6 particles with the Gaussian core exp(−4r²) in a periodic 3D cell

6 identical classical particles lie in a periodic cell of volume 6, which is the primitive cell of a bcc lattice. They and their images interact by v(r) = exp(−4r²). Enclose e₀, the least value of the energy per particle e.

Bounds, including those on the frustration, are rounded outwards (lower ones down, upper ones up). Gaps come from the printed bounds.

The edges are 1.983, 1.983, 1.983, and the wave exp(2πik·x) with indices (n₁ n₂ n₃) has k² = q/2.621, where q = n₁² + n₂² + n₃² + n₁n₂ + n₁n₃ + n₂n₃. Take Ewald's split v = s + w with s = v and w = 0, as this Gaussian is narrow, and let a hat denote the Fourier transform. Then e = b + ½ Σ s(r) + ½ Σ m ŵ(k). The first sum is over a particle's partners and images, averaged over particles, and the second over k ≠ 0, with m = |Σ exp(2πik·x)|²/36. The constant is b = [ŵ(0) − w(0)]/2 = 0. Both sums are nonnegative, so e₀ ≥ 0.

A Bravais lattice fits if its reciprocal basis has integer indices with determinant ±6. The best found are:
basis | q | first three r (partners) | ½ Σ s | e, at most
(1 0 1) (1 −2 1) (2 −1 −1) | 3, 3, 3 | 0.991 (2), 1.079 (2), 1.129 (4) | 0.045035 | 0.04504
(1 −1 −1) (1 0 1) (0 2 −2) | 2, 3, 4 | 0.853 (2), 1.079 (2), 1.145 (2) | 0.07314 | 0.0732
(1 −1 −1) (1 1 −1) (2 −1 1) | 2, 2, 5 | 0.763 (2), 1.145 (2), 1.207 (4) | 0.1098 | 0.1098
(1 0 0) (0 2 −2) (1 −1 −2) | 1, 4, 5 | 0.763 (2), 0.832 (2), 0.991 (2) | 0.182 | 0.182
The best of 304 numerical descents is lower by 0.00120. Its fractional coordinates are about (0 0 0), (0.25 0.62 0.12), (0.38 0.5 0.62), (0.5 0.12 0.88), (0.75 0.25 0.5), (0.88 0.75 0.38). A particle's nearest partners average 8 at 1.07 and 4 at 1.28, and its verified energy gives e₀ ≤ 0.04384.

Following Delsarte and Yudin, move a function g(x) = Σ g_k cos(2πk·x)/6 from the first sum to the second. Both stay nonnegative if g lies below s summed over images and g_k ≥ −ŵ(k), and the bound rises by [g₀ − g(0)]/2. Linear programs find g, and Taylor bounds on boxes prove the inequality. Gaps are relative to the 0.0438 between b and the upper bound. The relaxed (dual) optimum can give an unused wave an impossible m ≤ −0.002, and the first with k² < 5.5 is named.
q up to | waves | lower bound | gap | violated | seconds
1 | 12 | 0.04281 | 2.4% | m(3 0 −1) = −0.030 | 0.2 (second of two passes)
3 | 42 | no gain | – | m(3 0 −1) = −0.030 | 0.08
6 | 86 | no gain | – | m(3 0 −1) = −0.030 | 0.09
9 | 176 | 0.04334 | 1.1% | – | 0.3
12 | 248 | 0.04334 | 1.1% | – | 0.3
So 0.04334 ≤ e₀ ≤ 0.04384.

Some waves of the best certificate, with m averaged over those related by symmetry (uncertified; 0 means zero within the solvers' tolerance):
indices | number | q | k | g_k | m, relaxed | m, trial
(1 0 0) | 12 | 1 | 0.618 | 0.0503 | 0 | 0
(1 1 −1) | 6 | 2 | 0.874 | 4.9×10⁻⁵ | 0 | 0
(2 0 −1) | 24 | 3 | 1.070 | 0 | 0.33 | 0.33
(2 0 0) | 12 | 4 | 1.235 | 0 | 0.083 | 0.11
(2 1 −1) | 24 | 5 | 1.381 | 0 | 0.25 | 0.22
(3 −1 −1) | 8 | 6 | 1.513 | 0 | 0.083 | 0
(3 0 −1) | 48 | 7 | 1.634 | 0 | 0.083 | 0.11
(2 2 −2) | 6 | 8 | 1.747 | 0.0015 | 0 | 0.11
(3 0 0) | 12 | 9 | 1.853 | 0 | 0.063 | 0
Over all waves, and from unrounded values, the trial's ½ Σ (ŵ + g_k) m is over 99% of the gap, with over 99% from (2 2 −2), and its pairs' s − g is the rest.

The infinite fcc crystal has e = 0.03898. This cell provably frustrates it, by between 0.0043 and 0.0049 per particle.